The fourth D level of four bosons on a centre of charge 10, by projecting the repulsion

Four identical spinless bosons of unit mass and charge −1 move around a fixed charge Z = 10. In the continuum and in atomic units, H = Σᵢ(pᵢ²/2 − 10/rᵢ) + Σᵢ<ⱼ 1/rᵢⱼ. The sector D has L = 2 and even parity, with multiplets at E₁ ≤ E₂ ≤ …. Enclose E₄.

Bounds and ranges are rounded outwards (lower ends down, upper ends up), with levels without repulsion and the blocks' levels rounded down. The shares kept and each step's gap come from the printed numbers.

Without repulsion the orbitals lie at −50/n², and D begins with 1s³3d at −155.556; 1s³4d at −153.125; 1s³5d at −152; 1s³6d at −151.389; 1s³7d at −151.021. So E₄ ≥ −151.389. As Z → ∞ the fourth level becomes 1s³6d. The hydrogenic Slater integrals of 1s³6d, in units of Z, are F⁰ = 5/8 for 1s²; F⁰ = 0.02776, G² = 2.212×10⁻⁴ for 1s6d.

For a projector P on pair functions, Cauchy–Schwarz gives 1/r₁₂ ≥ P(P r₁₂ P)⁻¹P (Bazley). With a single function this replaces ⟨1/r₁₂⟩ by 1/⟨r₁₂⟩. At Z = 10 the six pairs of 1s³6d D are:
pair | number | ⟨1/r₁₂⟩ | ⟨r₁₂⟩ | share kept
1s² S | 3 | F⁰ = 6.250 | 0.2188 | 73%
1s6d D | 3 | F⁰ + G²/5 = 0.2780 | 5.103 | 70%
Summed over pairs, that keeps 14.3 of a repulsion of 19.6.

Let P cover all pairs from 1s, 3d–6d, so that a boson outside this set feels no repulsion. Lower all omitted orbitals of each l to the first of them, written for instance ≥7d (Fox). This comparison Hamiltonian splits into blocks. The inner block, with all four in the set, has 290 states, starting at −139.055, −137.843, −137.280 and −136.716. The others have infinitely degenerate levels. Here are the lowest few, one for each symmetry of the core, which is named by its largest component:
1s³ S + ≥7d: −136.286 − 50/49 ≥ −137.307
1s² S + ≥2p, ≥2p: −95.429 − 50/4 − 50/4 ≥ −120.429
The first undercuts −136.716, so E₄ ≥ −137.307.

Next we add hydrogenic shells or compact orbitals r^(l+j) exp(−20r), j = 0, 1, …, whose one-boson levels are also replaced by lower bounds. Compact (1,1) means one s and one p in all. At each step E₄ lies above the lesser of the two block columns, and below full CI in the same orbitals, all verified in interval arithmetic. Gaps are relative to 18.661, the best CI energy's rise above −151.389, and times leave out the integrals and the other moves.
step | added | states | inner block's fourth level | lowest other block | CI | gap | seconds | other moves tried, and their gaps
1 | 1s, 3d–6d | 290 | −136.716 | S + ≥7d at −137.307 | −130.879 | 34% | 0.2 | –
2 | compact (1,1) | 454 | −133.999 | S + ≥7d at −134.588 | −131.184 | 18% | 0.1 | 7d–8d: 27%
3 | 7d–8d | 1623 | −134.257 | S + ≥9d at −134.185 | −132.230 | 11% | 0.3 | compact (2,2,1): 12%
4 | compact (2,2,1) | 3681 | −133.406 | S + ≥9d at −133.334 | −132.573 | 4.5% | 0.5 | 9d: 11%
5 | compact (3,3,2,1) | 9446 | −133.149 | S + ≥9d at −133.078 | −132.688 | 2.5% | 2.0 | 9d: 4.5%; 4f: 4.5%
6 | compact (5,4,3,2) | 23212 | −133.044 | S + ≥9d at −132.974 | −132.723 | 1.7% | 3.1 | 9d: 2.5%; 4f: 2.5%
7 | compact (7,6,5,4,3) | 134036 | −132.951 | S + ≥9d at −132.879 | −132.728 | 1.2% | 200 | 9d: 1.7%; 4f: 1.7%
Step 3 moves the limiting block's ≥7d to ≥9d, worth 50(1/49 − 1/81) = 0.403, and the bound, now set by the inner block, gains 0.331. Thus −132.951 ≤ E₄ ≤ −132.728, from step 7.

These diagnostics are uncertified, and use unrounded values. The last CI state's repulsion of 17.7 comes mainly from the pair symmetries below. The fourth column is the share that the projection misses in each step's own CI state. The last is how far the fourth inner level, whichever state that then is, falls if this symmetry's repulsion is dropped.
symmetry | pairs | repulsion | missed at steps 1–7 | fall
S | 3.00 | 17.1 | 27%, 6.6%, 6.6%, 3.1%, 2.2%, 1.8%, 1.2% | 17.7
D | 3.00 | 0.569 | 29%, 29%, 1.8%, 1.5%, 1.2%, 0.84%, 0.42% | 0.702
In all 0.21 is missed, 99% of it in S pairs, against a last gap of 0.223. Traces aside, the CI state (in brackets, the inner block's) has 2.999 (2.999) s and 1.000 (1.000) d bosons, and in unscreened orbitals it includes 79% (73%) 1s³7d, 7.8% (9.6%) 1s³5d, 5.0% (8.7%) 1s³6d and 3.9% (4.2%) 1s³4d.

The D continuum starts at the lowest S level of three bosons, which a separate calculation puts in [−132.06, −132.05]. So E₄ is bound by 0.66 to 0.91. Step 7's other eigenvalues put E₁ in [−135.010, −134.766], E₂ in [−133.809, −133.575] and E₃ in [−133.253, −133.025]. With the inner block's next level in place of its fourth, the best step gives only E₅ ≥ −132.879, which proves no gap above E₄.

Beyond first order, Δ = E₄ + (109/72)Z² − 1.95841Z lies in [−1.147, −0.923]. Projection and CI at other charges give:
Z = 6 (1s, 3d–10d + 14 compact): E₄ in [−43.856, −43.669], Δ in [−1.107, −0.919]
Z = 18 (1s, 3d–7d + 25 compact): E₄ in [−456.662, −456.121], Δ in [−1.414, −0.872]